Particular solutions in a convex hexagon

The vertices are A(1, 0), B(7, 2), C(6, 5), D(2, 5), E(1, 4) and F(0, 2), anticlockwise. Enclose the lowest eigenvalues of the continuum −∇² with hard walls.

Bounds are rounded outwards (lower ones down, upper ones up), and the relative error ε is rounded up.

In polar coordinates about a corner, with θ = 0 on the next side and continuous across the polygon, write [ν] = J_ν(0.938r) sin νθ. If ν is a multiple of 180°/angle, this vanishes on both adjacent sides. The sum u of the terms below solves −∇²u = 0.938²u exactly, and is fitted to be small on the walls. Every fit starts from an accurate finite-element estimate of the level.

corner | angle | terms | r, θ at (3.5, 3) | value there
A | 98.13° | −4.64[1.834] − 3.18[3.669] | 3.905, 31.8° | −2.4168
B | 90° | 1.14[2] − 6.57[4] | 3.640, 55.6° | 1.3467
C | 108.43° | 1.67[1.660] − 2.55[3.320] | 3.202, 38.7° | 0.2514
D | 135° | 1.74[4/3] − 0.93[8/3] − 4.99[4] | 2.500, 81.9° | 1.1959
E | 161.57° | 1.19[1.114] − 1.08[2.228] + 2.22[3.342] + 12.9[4.456] | 2.693, 94.8° | 1.0579
F | 126.87° | 1.48[1.419] + 1.98[2.838] + 6.01[4.256] | 3.640, 79.4° | −0.4284

side | u at its midpoint, corner by corner | proved bound on its size along the side
AB | 0.828 + 1.611 − 2.615 + 0.172 = −0.004 | 0.024
BC | −0.1002 − 1.4035 + 3.1243 − 1.6272 = −0.0066 | 0.019
CD | 0.1400 − 1.4172 + 0.2861 + 0.9961 = 0.0050 | 0.0069
DE | 0.0485 + 0.1894 − 0.3272 + 0.0979 = 0.0086 | 0.0089
EF | −0.7552 + 1.8277 − 0.9974 − 0.0711 = 0.0040 | 0.0080
FA | 1.272 − 0.715 − 1.674 + 1.120 = 0.003 | 0.024

On the disc of radius 2 about (3.5, 3), the angular mean of u is 1.0067 J₀(0.938r), whose square integrates to 1.0067²π×2²(J₀² + J₁²), with J₀ = 0.2958 and J₁ = 0.5816 at the rim. So ‖u‖ ≥ 2.32. Then ε = (wall maximum)√area/‖u‖ ≤ 0.024√24/2.32 ≤ 0.051, and Moler–Payne puts a level between 0.938²/(1 ± ε), in [0.837, 0.928]. It is λ₁, since finite elements prove λ₂ ≥ 1.68. Longer sums, with the wavenumber refitted, give:

terms | relative error ε | lower | upper | time
24 | 0.0037 | 0.8773 | 0.8839 | 0.3 s
32 | 2.4×10⁻⁵ | 0.880535 | 0.880578 | 0.3 s
40 | 3.2×10⁻⁶ | 0.8805537 | 0.8805595 | 0.4 s
48 | 2.6×10⁻⁷ | 0.88055635 | 0.88055682 | 0.4 s

With one corner left out and all 40 terms placed at the others, ε is 0.012 without D (ν = 4/3), 0.012 without E (ν = 1.114), 0.0068 without F (ν = 1.419), 0.0037 without C (ν = 1.660), 0.00090 without A (ν = 1.834) and 5.1×10⁻⁶ without B (ν = 2).

Higher levels are enclosed in the same way, and numbered by finite-element bounds on their neighbours.

level | the one before ≤ | the next ≥ | ε, 48 terms | enclosure
2 | 0.881 | 2.57 | 1.5×10⁻⁶ | 1.6963870 to 1.6963922
3 | 1.70 | 2.98 | 1.9×10⁻⁶ | 2.6058741 to 2.6058841
4 | 2.61 | 3.70 | 1.5×10⁻⁵ | 3.019392 to 3.019483